Raising a lower bound a few operators at a time: 6 electrons in 5 orbitals of aminocarbene with its C–H3 bond stretched to 1.85 Å, in a state of higher spin

Aminocarbene (CH₃N, SMILES [CH]N), with its C–H3 bond stretched from 1.11 to 1.85 Å. Bond lengths in Å: C–N 1.30. We keep 6 electrons in 5 atom-centred combinations of RHF/cc-pVDZ orbitals, and freeze the other 10. They are 1 = sp(C), 2 = pz(C), 3 = pz(N), 4 = p(C→H3), 5 = s(H3).

Let a_p and b_p remove an up and a down electron from orbital p, and E_pq = a_p†a_q + b_p†b_q. Then H = Σ h_pq E_pq + ½ Σ (pq|rs) (E_pq E_rs − δ_qr E_ps) is defined by these rounded integrals, with h_pq = h_qp and (pq|rs) = (qp|rs) = (rs|pq). Any others are set to zero. That can drop small repulsion integrals, apart from their mean field, which we add to h. With that and the rounding, this H is only a model of the active space. Energies are in millihartree.
h11 = −2494, h22 = −2363, h33 = −2155, h44 = −2394, h55 = −1708, h14 = −110, h15 = −63, h23 = −116, h45 = −79
(11|11) = 648, (11|22) = 560, (11|33) = 296, (11|44) = 540, (11|55) = 258, (22|22) = 624, (22|33) = 350, (22|44) = 558, (22|55) = 268, (33|33) = 700, (33|44) = 340, (33|55) = 204, (44|44) = 641, (44|55) = 323, (55|55) = 637
(12|12) = 91, (13|13) = 2, (14|14) = 77, (15|15) = 2, (23|23) = 6, (24|24) = 38, (34|34) = 2, (45|45) = 9
(11|14) = −12, (11|15) = 8, (11|23) = −16, (11|45) = −24, (22|14) = 14, (22|15) = 5, (22|23) = −8, (22|45) = −22, (33|14) = −11, (33|15) = 3, (33|23) = −11, (33|45) = −9, (44|14) = 48, (44|15) = 5, (44|23) = −10, (44|45) = −17, (55|14) = 44, (55|15) = −9, (55|23) = −2, (55|45) = −4
(12|13) = −9, (12|24) = 19, (12|34) = −3, (13|24) = −3, (14|15) = −7, (14|23) = −4, (14|45) = 7, (24|25) = −2, (24|34) = −2

Here we take a higher spin than the mean field has, and keep the same orbitals and geometry.

E₀ is the lowest energy of this finite-basis H for N↑ = 4 up and N↓ = 2 down electrons. Write u_p = a_p†a_p and d_p = b_p†b_p for the occupations. ⟨H⟩ is linear in the moments, the expectation values of normal-ordered products, which make up the reduced density matrices (RDMs). As H is real, we can take the state to be real, so that a product and its adjoint have the same moment. Minimizing ⟨H⟩ over all values of the moments that meet a chosen set of necessary conditions is a semidefinite program, and gives a lower bound (the variational 2-RDM method, or bootstrap).

The N-representability conditions that we impose are:
- Sum rules: ⟨(N↑ − 4)X⟩ = ⟨(N↓ − 2)X⟩ = 0, where X is 1, a_p†a_q or b_p†b_q.
- Box bounds: a product of occupations has a moment between 0 and 1, and any other moment is within ±0.5.
- ⟨A†A⟩ ≥ 0 for each single operator A that is a product of one or two creators or annihilators.
- The square O†O has ⟨O†O⟩ ≥ 0 for every real combination O of the operators in a chosen basis, so that their moment matrix ⟨A†B⟩ is positive semidefinite. It has a block for each way of changing N↑ and N↓: a†a (with b†b and 1), a†b, b†a, aa, ba, bb, a†a†, a†b†, b†b†, a, b, a† and b†. Complete blocks give the P (pair), Q (hole pair) and G (particle–hole) conditions.

This H is small enough to diagonalize, so we do that first. To make a trial state, we take the main kets of the exact lowest state, and optimize and round their amplitudes. This trial state, which we don't normalize, gives an upper bound. In its kets, pq creates the singlet pair a_p†b_q† + a_q†b_p†, pp creates a_p†b_p†, and a lone p creates a_p†.
ψ = 50|11 33 2 5⟩ + 36|33 45 1 2⟩ + 27|33 55 1 2⟩ − 26|11 22 3 5⟩ + 21|11 33 2 4⟩ − 18|22 45 1 3⟩ + 18|33 44 1 2⟩ − 17|22 55 1 3⟩ − 10|11 22 3 4⟩ − 9|22 44 1 3⟩ − 6|12 33 4 5⟩ − 5|33 44 2 5⟩ − 3|14 33 2 5⟩ + 3|22 44 3 5⟩ + 2|13 22 4 5⟩ + |33 55 2 4⟩
Its energy is U ≈ −8179.878. The orbitals hold 1.45, 1.22, 1.78, 0.55 and 1.01 electrons, each rounded separately. By the gap we mean U minus the lower bound, and by a gain or loss a rise or fall of the lower bound. We also solve with complete blocks beforehand, and use that bound and E₀ to judge our progress and decide when to stop.

We start with these operators in the basis:
Complete blocks: b†a, aa, ba, a†a†
The bound is then −8608.

At each step we look for single operators or small groups that would rule out the current minimizer, and shortlist them, mainly by cheap estimates that use ψ. We try each candidate by solving again, and keep the one that raises the bound most per operator. Those that we show or work through are picked afterwards: the winner, and a sample that favours large gains and violations. Choices are made before rounding, and ties or very near ties are broken arbitrarily. Gains, losses and computed bounds follow from the rounded gaps, so a very small gain or loss shows as zero. Moments, matrix entries, weights and other diagnostics are each rounded from unrounded values, so they can disagree in the last digits, or show as zero when small. Numbers are computed in floating point unless they are called proved. Proved bounds are rounded outwards, and the windows between them come from the printed numbers. By the minimizer we mean the optimal moments, taken near their analytic centre if they aren't unique.

The dual solution is a certificate: it writes ⟨H⟩ as the bound plus nonnegative terms, such as weighted squares. A term's slack is its value in ψ, so the slacks add up to the gap and show where the bound, or ψ, falls short. In a tight certificate, an operator's square can therefore have a large weight only if the operator nearly annihilates ψ. A certificate's split into squares isn't unique, so squares that we quote in different places can come from different splits.

Step 1. The gap is 428. We try 12 candidates, and show 10.
Slack in each block or other part of the certificate, leaving out any that rounds to zero: box bounds 94, single operators 78, b†a 26, aa 74, ba 156.
Terms with most slack, taking at most one from each block: the square of b2a2 + 0.86 b4a4 + 0.6 b1a1 + 0.39 b5a5 + … with weight 90 has 55; 98(0.5 + ⟨d5b1†b4⟩) has 49; the square of a5a2 − 0.72 a5a3 − 0.49 a4a2 + 0.38 a2a1 + … with weight 63 has 48.
(a) The minimizer has ⟨a1†a4⟩ = 0.43 (−0.01 in ψ; coefficient −220 in ⟨H⟩, counting every term with this moment) and ⟨a1†a5⟩ = 0.40 (0.01 in ψ; coefficient −126 in ⟨H⟩). For A = a1†b5†, B = a4†b5† and C = a5†b5†,
⟨A†A⟩ = 1 − ⟨u1⟩ − ⟨d5⟩ + ⟨u1d5⟩ = 0
⟨A†B⟩ = −⟨a1†a4⟩ + ⟨d5a1†a4⟩ = −0.61, ⟨B†B⟩ = 1 − ⟨u4⟩ − ⟨d5⟩ + ⟨u4d5⟩ = 0.13
⟨A†C⟩ = −⟨a1†a5⟩ + ⟨d5a1†a5⟩ = −0.38, ⟨B†C⟩ = −⟨a4†a5⟩ + ⟨d5a4†a5⟩ = −0.36, ⟨C†C⟩ = 1 − ⟨u5⟩ − ⟨d5⟩ + ⟨u5d5⟩ = 0
So O = A + 0.9B + 0.8C has ⟨O†O⟩ = −2.1, against 0.17 in ψ.
Adding a1†b5†, a4†b5† and a5†b5† gains 71.
(b) The minimizer has ⟨d5b1†b4⟩ = −0.5 (0.00 in ψ; coefficient 88 in ⟨H⟩), ⟨d1d5⟩ = 0 and ⟨d4d5⟩ = 0. For O = b5b1 + b5b4,
⟨O†O⟩ = ⟨d1d5⟩ + ⟨d4d5⟩ + 2⟨d5b1†b4⟩ = 0.00 + 0.00 − 1.00 = −1.00, against 0 in ψ.
Adding b5b1 and b5b4 gains 48.
Gains from other candidates: a1†a2 and a4†a2 → 33; a1†a3 and a4†a3 → 33; a1†a5 and a4†a5 → 33; b1†b4 and d5 → 31; b1†b5 and b4†b5 → 28; b2†b4, b3†b1 and b3†b4 → 7; a1† and a4† → 33; a1†, a4† and a5† → 60.
We keep b5b1 and b5b4.

In tables, O combines the new operators, and perhaps some already in the basis, so that its square has a negative average at the minimizer.

Step 2. The gap is 380. We try 12 candidates, and show 8.
The off-diagonal moments that lower the minimizer's energy most, relative to ψ, are ⟨a1†a4⟩ = 0.43 (−0.01 in ψ; coefficient −220 in ⟨H⟩), ⟨a1†b1†b2a2⟩ = −0.30 (0.00 in ψ; coefficient 182 in ⟨H⟩), ⟨a1†a5⟩ = 0.40 (0.01 in ψ; coefficient −126 in ⟨H⟩) and ⟨u5b1†b4⟩ = −0.29 (0.25 in ψ; coefficient 88 in ⟨H⟩).
The minimizer has ⟨a1†a4⟩ = 0.43 (−0.01 in ψ; coefficient −220 in ⟨H⟩) and ⟨a1†a5⟩ = 0.40 (0.01 in ψ; coefficient −126 in ⟨H⟩). For A = a1†b5†, B = a4†b5† and C = a5†b5†,
⟨A†A⟩ = 1 − ⟨u1⟩ − ⟨d5⟩ + ⟨u1d5⟩ = 0
⟨A†B⟩ = −⟨a1†a4⟩ + ⟨d5a1†a4⟩ = −0.61, ⟨B†B⟩ = 1 − ⟨u4⟩ − ⟨d5⟩ + ⟨u4d5⟩ = 0.13
⟨A†C⟩ = −⟨a1†a5⟩ + ⟨d5a1†a5⟩ = −0.38, ⟨B†C⟩ = −⟨a4†a5⟩ + ⟨d5a4†a5⟩ = −0.36, ⟨C†C⟩ = 1 − ⟨u5⟩ − ⟨d5⟩ + ⟨u5d5⟩ = 0
So O = A + 0.9B + 0.8C has ⟨O†O⟩ = −2.1, against 0.17 in ψ.
Adding a1†b5†, a4†b5† and a5†b5† gains 67.
Other candidates:
add | O | ⟨O†O⟩ | in ψ | gain
a1†a2, a4†a2 | a1†a2 + 0.9 a4†a2 | −0.67 | 0.57 | 33
a1†a2, a4†a2, a5†a2 | a1†a2 + 0.9 a4†a2 + 0.8 a5†a2 | −1.7 | 0.17 | 59
b2b1, b4b2, b4b3 | b4b2 − b4b3 − 0.9 b2b1 | −2.5 | 0.01 | 9
b4b1 | b4b1 + b5b4 | −0.87 | 0 | 4
b4b2, b5b2 | b4b2 − b5b2 | −1.0 | 0.01 | 4
a1†b5†, a4†b5† | a1†b5† + 0.9 a4†b5† | −1.0 | 0.46 | 35
a1†, a4†, a5† | a1† + 0.9 a4† + 0.8 a5† | −1.7 | 0.17 | 59
We keep a1†b5†, a4†b5† and a5†b5†. The operator a4†b5† + 1.6 a5†b5† puts an electron into the bonding combination of p(C→H3) and s(H3), φ4 + 1.6φ5 (where φ_p is orbital p), which already holds 0.95 up electrons. So its square averages to only 0.048 in ψ, against 0.56 for a4†b5† alone. The new certificate has a4†b5† in the square of a5†b5† + 0.82 a1†b5† + 0.26 a4†b5†, with weight 114, and its cross terms with a4†b5† supply −58 of the coefficient −158 of ⟨a4†a5⟩ in ⟨H⟩.

Step 3. The gap is 313. We try 17 candidates, and show 7.
Slack by part: box bounds 46, single operators 26, b†a 45, aa 43, ba 139, a†b† 14.
Terms with most slack: the square of b2a2 + 0.87 b4a4 + 0.8 b1a1 − 0.34 b5a5 + … with weight 95 has 49; the square of a4a2 − 0.9 a5a2 − 0.87 a4a3 + 0.78 a5a3 + … with weight 83 has 29.
Gains from some candidates: b4b1 → 6; a1†b1† → 3; a1†b2† and a2†b1† → 28; a4†b1† → 0; a5†b4† → 9; b2†b5† and b3†b5† → 8; a2† and a3† → 13.
A larger group can help where its members can't. So when progress is slow, we may also add many of a block's operators at once, and repeatedly drop those that the certificate needs least. Of the groups along the way that are small enough for one step (never over 14) and keep over 15% of the gain that the pruning starts with, we take the one that gains most per operator. Blocks that are hardly violated or lack fewer than four operators are left out. A dash means that the operators added gain too little to be worth pruning, or that pruning left no such group.
block | lowest eigenvalue if complete | missing operators | gain from all | group left by pruning | its gain | per operator
a†a | −1.6 | 51 | 290 | 1, a1†a2, a1†a4, u2, a2†a3, a4†a1, u4, a5†a4, u5, b1†b2, b1†b4, d4, d5 | 129 | 10
a†b | −0.60 | 25 | 230 | a1†b1, a1†b3, a1†b4, a2†b1, a2†b2, a2†b3, a3†b1, a3†b3, a3†b4, a4†b1, a4†b3, a4†b4, a4†b5, a5†b5 | 119 | 8.5
bb | −1.0 | 8 | 39 | b2b1, b3b1, b4b1, b4b2, b5b2, b4b3, b5b3 | 39 | 5.6
a†b† | −0.63 | 22 | 243 | a1†b1†, a1†b2†, a1†b4†, a2†b1†, a2†b2†, a3†b2†, a3†b3†, a4†b1†, a4†b4†, a5†b1†, a5†b4† | 188 | 17
b†b† | −1.1 | 10 | 30 | – | – | –
a† | −0.27 | 5 | 54 | a1†, a2†, a3†, a4†, a5† | 54 | 11
We keep a1†b1†, a1†b2†, a1†b4†, a2†b1†, a2†b2†, a3†b2†, a3†b3†, a4†b1†, a4†b4†, a5†b1† and a5†b4†.

Step 4. The gap is 124.8. We try 18 candidates, and show 10.
Slack by part: box bounds 44, single operators 17, b†a 6, aa 11, ba 35, a†b† 12.
Terms with most slack: the square of b2a4 + 0.87 b4a2 + 0.86 b2a1 + 0.66 b1a2 + … with weight 29 has 16; 16(0.5 + ⟨d3b4†b5⟩) has 11.
(a) The minimizer has ⟨a2†b3†b2a3⟩ = 0.26 (0.00 in ψ; coefficient 12 in ⟨H⟩), ⟨u2d3⟩ = 0.57 (0.78 in ψ), ⟨u2⟩ = 0.84, ⟨u3⟩ = 0.94, ⟨d2⟩ = 0.35, ⟨d3⟩ = 0.64 and ⟨u3d2⟩ = 0.35. For O = a3†b2† − 0.9 a2†b3†,
⟨O†O⟩ = [1 − ⟨u3⟩ − ⟨d2⟩ + ⟨u3d2⟩] + 0.81[1 − ⟨u2⟩ − ⟨d3⟩ + ⟨u2d3⟩] − 1.8⟨a2†b3†b2a3⟩ = 0.06 + 0.07 − 0.47 = −0.34, against 0 in ψ.
Adding a2†b3† gains 9.5.
(b) The minimizer has ⟨a2†b1†b4a3⟩ = 0.22 (0.00 in ψ; coefficient −8 in ⟨H⟩), ⟨u2d1⟩ = 0.33 (0.45 in ψ), ⟨d1⟩ = 0.48, ⟨d4⟩ = 0.17 and ⟨u3d4⟩ = 0.17. For O = a2†b1† − 0.9 a3†b4†,
⟨O†O⟩ = [1 − ⟨u2⟩ − ⟨d1⟩ + ⟨u2d1⟩] + 0.81[1 − ⟨u3⟩ − ⟨d4⟩ + ⟨u3d4⟩] − 1.8⟨a2†b1†b4a3⟩ = 0.01 + 0.05 − 0.40 = −0.34, against 0.005 in ψ.
Adding a3†b4† gains 5.0.
(c) The minimizer has ⟨d3b4†b5⟩ = −0.5 (0.19 in ψ; coefficient −18 in ⟨H⟩), ⟨d5⟩ = 0.36, ⟨d3d4⟩ = 0.01, ⟨d3d5⟩ = 0 and ⟨b4†b5⟩ = 0.22. For O = b3†b5† + 0.9 b3†b4†,
⟨O†O⟩ = [1 − ⟨d3⟩ − ⟨d5⟩ + ⟨d3d5⟩] + 0.81[1 − ⟨d3⟩ − ⟨d4⟩ + ⟨d3d4⟩] + 1.8[⟨d3b4†b5⟩ − ⟨b4†b5⟩] = 0.00 + 0.16 − 1.30 = −1.14, against 0.18 in ψ.
Adding b3†b4† and b3†b5† gains 11.2.
Gains from other candidates: d2, d3 and b5†b4 → 7.1; b3†b4 and b3†b5 → 7.5; b4b1 → 8.7; a2†b4† → 4.7; a3†b5† → 1.6; a4†b2† → 1.8; b2†b5† and b3†b5† → 9.0.
We keep a2†b3†, which puts a pair into pz(C) and pz(N).

Step 5. The gap is 115.3. We try 17 candidates.
Off the diagonal, the energy is lowered most by ⟨a2†a3⟩ = 0.24 (0.00 in ψ; coefficient −232 in ⟨H⟩), ⟨d2b4†b5⟩ = 0.5 (0.06 in ψ; coefficient −40 in ⟨H⟩) and ⟨d5b1†b4⟩ = −0.16 (0.00 in ψ; coefficient 88 in ⟨H⟩).
As a check, we then solve for each operator not yet in block bb, with these gains: b2b1 → 0.0; b3b1 → 0.0; b4b1 → 9.0; b3b2 → 0.0; b4b2 → 0.0; b5b2 → 0.0; b4b3 → 0.0; b5b3 → 0.0.
And for each not yet in block a†b†: a1†b3† → 1.4; a2†b4† → 7.0; a2†b5† → 2.1; a3†b1† → 0.3; a3†b4† → 3.7; a3†b5† → 1.1; a4†b2† → 1.2; a4†b3† → 0.1; a5†b2† → 0.1; a5†b3† → 0.1.
The best of these is also the best of our candidates. We keep b4b1, which takes a pair from sp(C) and p(C→H3).

Step 6. The gap is 106.3. We try 16 candidates, and show 9.
(a) The minimizer has ⟨d3b4†b5⟩ = −0.33 (0.19 in ψ; coefficient −18 in ⟨H⟩), ⟨d3⟩ = 0.68, ⟨d4⟩ = 0.18, ⟨d5⟩ = 0.31, ⟨d3d4⟩ = 0.04, ⟨d3d5⟩ = 0 and ⟨b4†b5⟩ = 0.20. For O = b3†b5† + 0.9 b3†b4†,
⟨O†O⟩ = [1 − ⟨d3⟩ − ⟨d5⟩ + ⟨d3d5⟩] + 0.81[1 − ⟨d3⟩ − ⟨d4⟩ + ⟨d3d4⟩] + 1.8[⟨d3b4†b5⟩ − ⟨b4†b5⟩] = 0.01 + 0.15 − 0.95 = −0.79, against 0.18 in ψ.
Adding b3†b4† and b3†b5† gains 11.0.
(b) The minimizer has ⟨u2b1†b4⟩ = 0.09 (0.31 in ψ; coefficient 28 in ⟨H⟩) and ⟨u2d1⟩ = 0.24 (0.45 in ψ). For A = a2†b1† and B = a2†b4†,
⟨A†A⟩ = 1 − ⟨u2⟩ − ⟨d1⟩ + ⟨u2d1⟩ = 0
⟨A†B⟩ = −⟨b1†b4⟩ + ⟨u2b1†b4⟩ = −0.17, ⟨B†B⟩ = 1 − ⟨u2⟩ − ⟨d4⟩ + ⟨u2d4⟩ = 0.18
So O = A + 0.6B has ⟨O†O⟩ = −0.14, against 0.006 in ψ.
Adding a2†b4† gains 6.6.
(c) The minimizer has ⟨d5b2†b3⟩ = −0.5 (0.13 in ψ; coefficient −4 in ⟨H⟩), ⟨d2⟩ = 0.33, ⟨d2d5⟩ = 0 and ⟨b2†b3⟩ = 0.41. For O = b3†b5† + 0.8 b2†b5†,
⟨O†O⟩ = [1 − ⟨d3⟩ − ⟨d5⟩ + ⟨d3d5⟩] + 0.64[1 − ⟨d2⟩ − ⟨d5⟩ + ⟨d2d5⟩] + 1.6[⟨d5b2†b3⟩ − ⟨b2†b3⟩] = 0.01 + 0.23 − 1.46 = −1.22, against 0.04 in ψ.
Adding b2†b5† and b3†b5† gains 8.5.
Gains from other candidates: d2 and b5†b4 → 7.4; b4b2 and b5b2 → 11.0; a2†b5† → 1.8; a3†b4† → 3.7; a4†b2† → 1.2; b2†b5†, b3†b4† and b3†b5† → 19.5.
We keep a2†b4†, which puts a pair into pz(C) and p(C→H3).

Step 7. The gap is 99.7. We try 15 candidates, and show 8.
(a) The minimizer has ⟨a2†a3⟩ = 0.21 (0.00 in ψ; coefficient −232 in ⟨H⟩) and ⟨d5a2†a3⟩ = −0.19 (0.00 in ψ; coefficient −4 in ⟨H⟩). For A = a3†b5† and B = a2†b5†,
⟨A†A⟩ = 1 − ⟨u3⟩ − ⟨d5⟩ + ⟨u3d5⟩ = 0
⟨A†B⟩ = −⟨a2†a3⟩ + ⟨d5a2†a3⟩ = −0.40, ⟨B†B⟩ = 1 − ⟨u2⟩ − ⟨d5⟩ + ⟨u2d5⟩ = 0.20
So O = A + 0.8B has ⟨O†O⟩ = −0.51, against 0.001 in ψ.
Adding a2†b5† and a3†b5† gains 11.3, and separately they gain 0.2 and 0.6.
(b) The minimizer has ⟨d5b2†b3⟩ = −0.5 (0.13 in ψ; coefficient −4 in ⟨H⟩) and ⟨d3b4†b5⟩ = −0.34 (0.19 in ψ; coefficient −18 in ⟨H⟩). For A = b3†b5†, B = b2†b5† and C = b3†b4†,
⟨A†A⟩ = 1 − ⟨d3⟩ − ⟨d5⟩ + ⟨d3d5⟩ = 0.01
⟨A†B⟩ = −⟨b2†b3⟩ + ⟨d5b2†b3⟩ = −0.90, ⟨B†B⟩ = 1 − ⟨d2⟩ − ⟨d5⟩ + ⟨d2d5⟩ = 0.33
⟨A†C⟩ = −⟨b4†b5⟩ + ⟨d3b4†b5⟩ = −0.53, ⟨B†C⟩ = ⟨b2†b5†b4b3⟩ = 0, ⟨C†C⟩ = 1 − ⟨d3⟩ − ⟨d4⟩ + ⟨d3d4⟩ = 0.19
So O = A + 0.7B + 0.5C has ⟨O†O⟩ = −1.6, against 0.08 in ψ.
Adding b2†b5†, b3†b4† and b3†b5† gains 19.6.
(c) The minimizer has ⟨d2b4†b5⟩ = 0.5 (0.06 in ψ; coefficient −40 in ⟨H⟩), ⟨d2⟩ = 0.34, ⟨d4⟩ = 0.16 and ⟨d4d5⟩ = 0.14. For O = b5†b4 − 0.7 d2,
⟨O†O⟩ = [⟨d4⟩ − ⟨d4d5⟩] + 0.49⟨d2⟩ − 1.4⟨d2b4†b5⟩ = 0.02 + 0.17 − 0.70 = −0.51, against 0.25 in ψ.
Adding d2 and b5†b4 gains 7.7.
Gains from other candidates: b4b2 and b5b2 → 11.0; a1†b3† → 1.6; a4†b2† → 5.4; b2†b5† and b3†b5† → 8.6; b3†b4† and b3†b5† → 11.0.
We keep b2†b5†, b3†b4† and b3†b5†. The operator b2†b5† + 1.9 b3†b5† puts an electron into the bonding combination of pz(C) and pz(N), φ2 + 1.9φ3, which already holds 1.00 down electrons. So its square averages to only 0.0009 in ψ, against 0.53 for b2†b5† alone. The new certificate has b2†b5† in the square of b3†b5† + 0.18 b2†b5†, with weight 28.

Step 8. The gap is 80.1. We try 18 candidates, and show 11.
(a) The minimizer has ⟨u2d1⟩ = 0.30 (0.45 in ψ) and ⟨u2b1†b4⟩ = 0.16 (0.31 in ψ; coefficient 28 in ⟨H⟩). For A = a2†b1†, B = a4†b2† and C = a2†b4†,
⟨A†A⟩ = 1 − ⟨u2⟩ − ⟨d1⟩ + ⟨u2d1⟩ = 0.02
⟨A†B⟩ = ⟨a2†b1†b2a4⟩ = −0.14, ⟨B†B⟩ = 1 − ⟨u4⟩ − ⟨d2⟩ + ⟨u4d2⟩ = 0.21
⟨A†C⟩ = −⟨b1†b4⟩ + ⟨u2b1†b4⟩ = −0.05, ⟨B†C⟩ = ⟨a2†b4†b2a4⟩ = −0.09, ⟨C†C⟩ = 1 − ⟨u2⟩ − ⟨d4⟩ + ⟨u2d4⟩ = 0.17
So O = A + 0.6B + 0.4C has ⟨O†O⟩ = −0.13, against 0.14 in ψ.
Adding a4†b2† gains 5.4.
(b) The minimizer has ⟨d3a2†a3⟩ = 0.18 (0.00 in ψ; coefficient −22 in ⟨H⟩), ⟨d3⟩ = 0.67 (0.78 in ψ), ⟨u2d3⟩ = 0.60 and ⟨u3d3⟩ = 0.60. For O = a2†b3 + a3†b3,
⟨O†O⟩ = [⟨d3⟩ − ⟨u2d3⟩] + [⟨d3⟩ − ⟨u3d3⟩] − 2⟨d3a2†a3⟩ = 0.07 + 0.07 − 0.36 = −0.22, against 0.002 in ψ.
Adding a2†b3 and a3†b3 gains 13.2.
(c) The minimizer has ⟨d1b2†b3⟩ = −0.44 (0.18 in ψ; coefficient −14 in ⟨H⟩), ⟨d1⟩ = 0.51, ⟨d2⟩ = 0.34, ⟨d1d2⟩ = 0, ⟨d1d3⟩ = 0.31 and ⟨b2†b3⟩ = 0.40. For O = b1†b2† + b1†b3†,
⟨O†O⟩ = [1 − ⟨d1⟩ − ⟨d2⟩ + ⟨d1d2⟩] + [1 − ⟨d1⟩ − ⟨d3⟩ + ⟨d1d3⟩] + 2[⟨d1b2†b3⟩ − ⟨b2†b3⟩] = 0.15 + 0.13 − 1.68 = −1.40, against 0.09 in ψ.
Adding b1†b2† and b1†b3† gains 4.7, and separately they gain 2.5 and 2.0.
Gains from other candidates: b5†b1 and b5†b4 → 0.8; a2†b1 and a3†b1 → 5.3; a2†b5† and a3†b5† → 11.2; a3†b4† → 2.7; a3†b5† → 0.5; a5†b3† → 0.3; b1†b2† → 2.5; b1†b3† → 2.0.
We keep a2†b3 and a3†b3. The operator a2†b3 + 3 a3†b3 puts an electron into the combination of orbitals φ2 + 3φ3, which already holds 1.00 up electrons. So its square averages to 0 in ψ, against 0.0044 for a2†b3 alone. The new certificate has a2†b3 in the square of a3†b3 + 0.76 a2†b3, with weight 166.

Step 9. The gap is 66.9. We try 28 candidates, and show 10.
Slack by part: box bounds 11, single operators 11, b†a 5, ba 20, a†b† 12, b†b† 8.
Terms with most slack: the square of b2a4 + 0.81 b4a2 + 0.61 b2a1 + 0.48 b1a2 + … with weight 36 has 10; the square of b3†b5† + 0.17 b3†b4† + 0.06 b2†b5† with weight 71 has 7; the square of a4†b4† + 0.87 a1†b1† + 0.79 a5†b4† + 0.55 a1†b4† + … with weight 75 has 6.
(a) The minimizer has ⟨a2†a3⟩ = 0.18 (0.00 in ψ; coefficient −232 in ⟨H⟩), ⟨d5a2†a3⟩ = −0.13 (0.00 in ψ; coefficient −4 in ⟨H⟩), ⟨u3d5⟩ = 0.18 (0.32 in ψ), ⟨u2⟩ = 0.67, ⟨u3⟩ = 0.88, ⟨d5⟩ = 0.30 and ⟨u2d5⟩ = 0.30. For O = a3†b5† + 0.6 a2†b5†,
⟨O†O⟩ = [1 − ⟨u3⟩ − ⟨d5⟩ + ⟨u3d5⟩] + 0.36[1 − ⟨u2⟩ − ⟨d5⟩ + ⟨u2d5⟩] + 1.2[⟨d5a2†a3⟩ − ⟨a2†a3⟩] = 0.00 + 0.12 − 0.37 = −0.25, against less than 0.001 in ψ.
Adding a2†b5† and a3†b5† gains 8.3, and separately they gain 0.5 and 0.4.
(b) The minimizer has ⟨d3a2†a3⟩ = 0.151 (0.00 in ψ; coefficient −22 in ⟨H⟩), ⟨d3⟩ = 0.688 (0.78 in ψ), ⟨u5d1⟩ = 0.510 (0.39 in ψ), ⟨d1⟩ = 0.547, ⟨u2d3⟩ = 0.490, ⟨u3d3⟩ = 0.574, ⟨a2†b1†b3a5⟩ = −0.038 and ⟨a3†b1†b3a5⟩ = −0.024. For O = a3†b3 + 0.8 a2†b3 − 0.8 a5†b1,
⟨O†O⟩ = [⟨d3⟩ − ⟨u3d3⟩] + 0.64[⟨d3⟩ − ⟨u2d3⟩] + 0.64[⟨d1⟩ − ⟨u5d1⟩] − 1.6⟨d3a2†a3⟩ + 1.6⟨a3†b1†b3a5⟩ + 1.28⟨a2†b1†b3a5⟩ = 0.114 + 0.127 + 0.024 − 0.242 − 0.038 − 0.049 = −0.064, against 0.037 in ψ.
Adding a5†b1 gains 0.1.
(c) The minimizer has ⟨d5b2†b3⟩ = 0.35 (0.13 in ψ; coefficient −4 in ⟨H⟩), ⟨d3d5⟩ = 0 (0.25 in ψ) and ⟨d2d5⟩ = 0. For O = b5b2 − b5b3,
⟨O†O⟩ = ⟨d2d5⟩ + ⟨d3d5⟩ − 2⟨d5b2†b3⟩ = 0.00 + 0.00 − 0.70 = −0.70, against 0.051 in ψ.
Adding b5b2 and b5b3 gains 8.6, though neither helps alone.
Gains from other candidates: a1†b5 → 0.1; a2†b1 and a3†b1 → 5.0; a4†b2† → 3.4; b1†b2† → 2.4; b1†b2† and b1†b3† → 4.6; b1†b3† → 1.9; b2†b4† → 0.1.
We keep b5b2 and b5b3. The operator b5b3 − 1.9 b5b2 takes an electron from the antibonding combination of pz(N) and pz(C), φ3 − 1.9φ2, which holds only 0.006 down electrons. So its square averages to only 0.0039 in ψ, against 0.25 for b5b3 alone. The new certificate has b5b3 in the square of b5b3 − 0.74 b5b2, with weight 44.

Step 10. The gap is 58.3. We try 29 candidates, and show 9.
Off the diagonal, the energy is lowered most by ⟨a2†a3⟩ = 0.18 (0.00 in ψ; coefficient −232 in ⟨H⟩), ⟨d1a2†a3⟩ = 0.33 (0.00 in ψ; coefficient −32 in ⟨H⟩), ⟨a1†b1†b2a2⟩ = −0.05 (0.00 in ψ; coefficient 182 in ⟨H⟩) and ⟨d4b2†b3⟩ = 0.5 (0.09 in ψ; coefficient −16 in ⟨H⟩).
add | O | ⟨O†O⟩ | in ψ | gain
a1†b1 | a1†b1 + 0.5 a3†b3 | −0.060 | 0.0012 | 0.3
b3b1 | b5b3 + 0.7 b3b1 | −0.37 | 0.064 | 1.1
b4b2 | b4b2 − 0.6 b5b2 | −0.14 | 0.009 | 1.5
b4b3 | b4b3 − 0.9 b5b2 | −0.44 | 0.041 | 2.1
a2†b5†, a3†b5† | a3†b5† + 0.6 a2†b5† | −0.26 | <0.001 | 8.5
a3†b5† | a3†b5† − 0.7 a2†b1† | −0.054 | 0.0026 | 0.5
a4†b2† | a2†b1† + 0.6 a4†b2† + 0.5 a2†b4† | −0.10 | 0.14 | 3.6
b1†b2† | b1†b2† + 0.9 b3†b4† − 0.7 b2†b5† | −1.3 | 0.10 | 2.0
b1†b2†, b1†b3† | b1†b2† + 0.9 b1†b3† + 0.7 b3†b4† | −1.7 | 0.10 | 4.3
We keep a2†b5† and a3†b5†. The operator a2†b5† + 3 a3†b5† puts an electron into the combination of orbitals φ2 + 3φ3, which already holds 1.00 up electrons. So its square averages to 0 in ψ, against 0.0044 for a2†b5† alone. The new certificate has a2†b5† in the square of a3†b5† + 0.28 a2†b5† + 0.27 a2†b1† + 0.22 a1†b2† + …, with weight 75, and its cross terms with a2†b5† supply −42 of the coefficient −232 of ⟨a2†a3⟩ in ⟨H⟩.

Step 11. The gap is 49.8. We try 30 candidates, and show 7.
Terms with most slack: the square of b2a4 + 0.66 b4a2 + 0.45 b2a1 − 0.29 b3a4 + … with weight 66 has 7; the square of a4†b4† + 0.95 a1†b1† + 0.76 a5†b4† + 0.46 a1†b4† + … with weight 72 has 6; the square of a5†b3† with weight 68 has 4.1.
add | O | ⟨O†O⟩ | in ψ | gain
b2†b1, b2†b4 | b2†b4 − 0.7 b2†b1 | −0.30 | 0.008 | 2.5
b3b1 | b5b3 + 0.7 b3b1 | −0.38 | 0.064 | 1.1
a3†b4† | a1†b2† − 0.6 a3†b4† − 0.4 a2†b4† | −0.022 | 0.0059 | 0.1
a4†b2† | a2†b1† + 0.6 a4†b2† + 0.4 a2†b4† | −0.090 | 0.14 | 4.0
a5†b2† | a2†b1† + 0.3 a2†b4† − 0.3 a5†b2† + 0.2 a2†b5† | −0.021 | 0.013 | 0.3
b1†b2† | b1†b2† + 0.9 b3†b4† − 0.7 b2†b5† | −1.3 | 0.10 | 1.9
b1†b2†, b1†b3† | b1†b2† + 0.9 b1†b3† + 0.7 b3†b4† | −1.6 | 0.10 | 4.2
We keep a4†b2†, which puts a pair into pz(C) and p(C→H3).

Step 12. The gap is 45.8. We try 29 candidates, and show 10.
Slack by part: box bounds 6.7, single operators 6.4, a†b 0.1, b†a 1.7, ba 10.9, bb 3.8, a†b† 13.3, b†b† 2.9.
(a) The minimizer has ⟨d2b1†b4⟩ = −0.27 (0.07 in ψ; coefficient −10 in ⟨H⟩), ⟨d1⟩ = 0.56, ⟨d4⟩ = 0.18, ⟨d1d2⟩ = 0.07, ⟨d2d4⟩ = 0 and ⟨b1†b4⟩ = 0.23. For O = b2†b4 − 0.7 b2†b1,
⟨O†O⟩ = [⟨d4⟩ − ⟨d2d4⟩] + 0.49[⟨d1⟩ − ⟨d1d2⟩] − 1.4[⟨b1†b4⟩ − ⟨d2b1†b4⟩] = 0.18 + 0.24 − 0.70 = −0.28, against 0.008 in ψ.
Adding b2†b1 and b2†b4 gains 2.4.
(b) The minimizer has ⟨d4b2†b3⟩ = 0.5 (0.09 in ψ; coefficient −16 in ⟨H⟩), ⟨b1†b2†b4b3⟩ = −0.5 (−0.12 in ψ; coefficient 2 in ⟨H⟩) and ⟨d3d4⟩ = 0.15. For O = b4b2 − b4b3 − 0.9 b2b1,
⟨O†O⟩ = ⟨d2d4⟩ + ⟨d3d4⟩ + 0.81⟨d1d2⟩ − 2⟨d4b2†b3⟩ + 1.8⟨d2b1†b4⟩ + 1.8⟨b1†b2†b4b3⟩ = 0.00 + 0.15 + 0.06 − 1.00 − 0.49 − 0.90 = −2.18, against 0.01 in ψ.
Adding b2b1, b4b2 and b4b3 gains 7.8, and separately they gain 0.6, 1.5 and 1.9.
(c) The minimizer has ⟨d1b2†b3⟩ = −0.24 (0.18 in ψ; coefficient −14 in ⟨H⟩) and ⟨b1†b2†b4b3⟩ = −0.5 (−0.12 in ψ; coefficient 2 in ⟨H⟩). For A = b1†b2†, B = b1†b3† and C = b3†b4†,
⟨A†A⟩ = 1 − ⟨d1⟩ − ⟨d2⟩ + ⟨d1d2⟩ = 0.25
⟨A†B⟩ = −⟨b2†b3⟩ + ⟨d1b2†b3⟩ = −0.64, ⟨B†B⟩ = 1 − ⟨d1⟩ − ⟨d3⟩ + ⟨d1d3⟩ = 0.19
⟨A†C⟩ = ⟨b1†b2†b4b3⟩ = −0.5, ⟨B†C⟩ = ⟨b1†b4⟩ − ⟨d3b1†b4⟩ = −0.27, ⟨C†C⟩ = 1 − ⟨d3⟩ − ⟨d4⟩ + ⟨d3d4⟩ = 0.26
So O = A + 0.9B + 0.8C has ⟨O†O⟩ = −1.8, against 0.12 in ψ.
Adding b1†b2† and b1†b3† gains 4.3, and separately they gain 1.9 and 2.0.
Gains from other candidates: b3†b1 and b3†b4 → 2.3; b3b1 → 1.1; b4b3 → 1.9; a3†b1† → 1.6; a4†b3† → 1.2; a5†b2† → 0.1; b1†b2† → 1.9.
We keep b2b1, b4b2 and b4b3.

Step 13. The gap is 38.0. We try 26 candidates, and show 7.
add | O | ⟨O†O⟩ | in ψ | gain
a1†b5 | a1†b5 − a3†b3 − 0.6 a2†b3 | −0.066 | 0.0004 | 0.1
a2†b5, a3†b5 | a2†b5 + 0.6 a3†b5 | −0.086 | 0 | 2.3
a4†b1 | a3†b3 + 0.9 a2†b3 + 0.5 a4†b1 | −0.045 | 0.087 | 0.3
b3b1 | b4b2 + 0.7 b3b1 | −0.44 | 0.042 | 3.2
a3†b1† | a3†b1† + 0.9 a3†b5† + 0.8 a2†b1† | −0.23 | 0.001 | 1.8
a3†b4† | a2†b1† + 0.8 a2†b4† + 0.8 a3†b4† + 0.4 a4†b2† | −0.071 | 0.050 | 0.2
b1†b2† | b3†b5† − 0.8 b1†b2† + 0.7 b2†b5† | −0.29 | 0.21 | 1.2
We keep b3b1, which takes a pair from sp(C) and pz(N). To see why b2b1 and b3b1 go together, note that b2b1|11 22 3 5⟩ = −b3b1|11 33 2 5⟩. These kets have amplitudes −26 and 50 in ψ, so they cancel in b2b1 − 0.52 b3b1. Its square averages to 0.00013 in ψ, against 0.094 for b2b1 alone. The new certificate has b3b1 in the square of b2b1 − 0.43 b3b1 − 0.017 b4b2 + …, with weight 136, and its cross terms with b3b1 supply all of the coefficient 2 of ⟨b1†b3†b4b2⟩ in ⟨H⟩.

Step 14. The gap is 34.8. We try 24 candidates.
As a check, we then solve for each operator not yet in block a†b, with these gains: a1†b1 → 0.2; a1†b2 → 0.0; a1†b3 → 0.0; a1†b4 → 0.0; a1†b5 → 0.3; a2†b1 → 0.0; a2†b2 → 0.1; a2†b4 → 0.0; a2†b5 → 0.0; a3†b1 → 0.0; a3†b2 → 0.3; a3†b4 → 0.0; a3†b5 → 0.0; a4†b1 → 0.4; a4†b2 → 0.0; a4†b3 → 0.0; a4†b4 → 0.1; a4†b5 → 0.0; a5†b1 → 0.0; a5†b2 → 0.0; a5†b3 → 0.0; a5†b4 → 0.1; a5†b5 → 0.1.
And for each not yet in block a†b†: a1†b3† → 0.6; a3†b1† → 1.9; a3†b4† → 0.3; a4†b3† → 1.4; a5†b2† → 0.2; a5†b3† → 1.9.
The best of these is also the best of our candidates. We keep a3†b1†, which puts a pair into sp(C) and pz(N).

Steps 15 to 17, showing only what we keep:
step | gap | add | O | ⟨O†O⟩ | in ψ | gain
15 | 32.9 | a5†b3† | a5†b3† − 0.5 a4†b2† | −0.065 | 0.036 | 1.8
16 | 31.1 | a4†b5, a5†b5 | a4†b5 + 0.5 a5†b5 | −0.094 | 0.018 | 7.6
17 | 23.53 | a4†b3† | a5†b3† + 0.5 a4†b3† | −0.053 | 0.012 | 1.81

With 38 operators added, the bound is −8201.60 and the gap is 21.72. We stop here to keep the program small.

Gains from completing one block: a†a → 16.24; a†b → 15.64; bb → 0.00; a†b† → 3.66; b†b† → 0.00.
Completing every block, which gives all of P, Q and G, would leave a gap of 0.600. Adding the T1 and T2 conditions as well, ⟨O†O + OO†⟩ ≥ 0 for every cubic O, would leave 0.462.

To see which of the first 16 choices still matter, we take each out of the final basis in turn:
operators | gain when added | loss if removed now
b5b1, b5b4 | 48 | 11.0
a1†b5†, a4†b5†, a5†b5† | 67 | 102.5
a1†b1†, a1†b2†, a1†b4†, a2†b1†, a2†b2†, a3†b2†, a3†b3†, a4†b1†, a4†b4†, a5†b1†, a5†b4† | 188 | 239.5
a2†b3† | 9.5 | 25.7
b4b1 | 9.0 | 1.37
a2†b4† | 6.6 | 10.7
b2†b5†, b3†b4†, b3†b5† | 19.6 | 0.00
a2†b3, a3†b3 | 13.2 | 5.01
b5b2, b5b3 | 8.6 | 14.6
a2†b5†, a3†b5† | 8.5 | 9.3
a4†b2† | 4.0 | 6.07
b2b1, b4b2, b4b3 | 7.8 | 11.2
b3b1 | 3.2 | 4.45
a3†b1† | 1.9 | 3.68
a5†b3† | 1.8 | 2.57
a4†b5, a5†b5 | 7.6 | 6.06

Call an orbital full if it holds over 1.5 electrons in ψ, empty if under 0.5, and otherwise half-full. This is what the bound loses when a whole class of operators is taken out of the basis, leaving aside the constant and any linear operators:
takes electrons from | puts them into | operators | loss
full | half-full | 5 | 5.41
full | full | 2 | 4.91
half-full | half-full | 18 | 10.0
half-full | full | 4 | 3.44
half-full, half-full | – | 28 | 226.5
full, half-full | – | 15 | 92.9
full, full | – | 1 | 0.88
– | half-full, half-full | 22 | 425
– | full, half-full | 12 | 111.2
– | full, full | 1 | 29.9

The sum-of-squares certificate for the conditions that we chose, rounded to rational numbers and verified in exact arithmetic, proves E₀ ≥ −8201.61. These are some of its main squares:
weight | operator | slack
452 | a5†b5† + 0.3 a4†b5† + 0.13 a5†b4† + 0.1 a5†b1† + … | 0.4
160 | b2b1 − 0.45 b3b1 + … | 0.4
154 | b5a5 − 0.38 b4a5 − 0.3 b5a4 − 0.29 b5a1 + … | 1.1
80 | b2a2 − 0.53 b3a2 − 0.26 b2a3 + 0.25 b3a3 + … | 1.5
76 | a4†b1† + 0.85 a4†b4† + 0.84 a1†b4† + 0.4 a4†b5† + … | 0.5
69 | b4a2 − 0.39 b5a2 + 0.37 b2a4 − 0.31 b1a2 + … | 1.3
Note that a5†b5†|11 33 2 4⟩ = −a4†b5†|11 33 2 5⟩. These kets have amplitudes 21 and 50 in ψ, so they cancel in a5†b5† + 0.42 a4†b5†. Its square averages to 0.0024 in ψ, against 0.11 for a5†b5† alone.

With the trial state, we have proved −8201.61 ≤ E₀ ≤ −8179.87, a window of 21.74. Our earlier diagonalization gave E₀ ≈ −8180.34, so the lower bound is off by 21.27 and the upper by 0.47.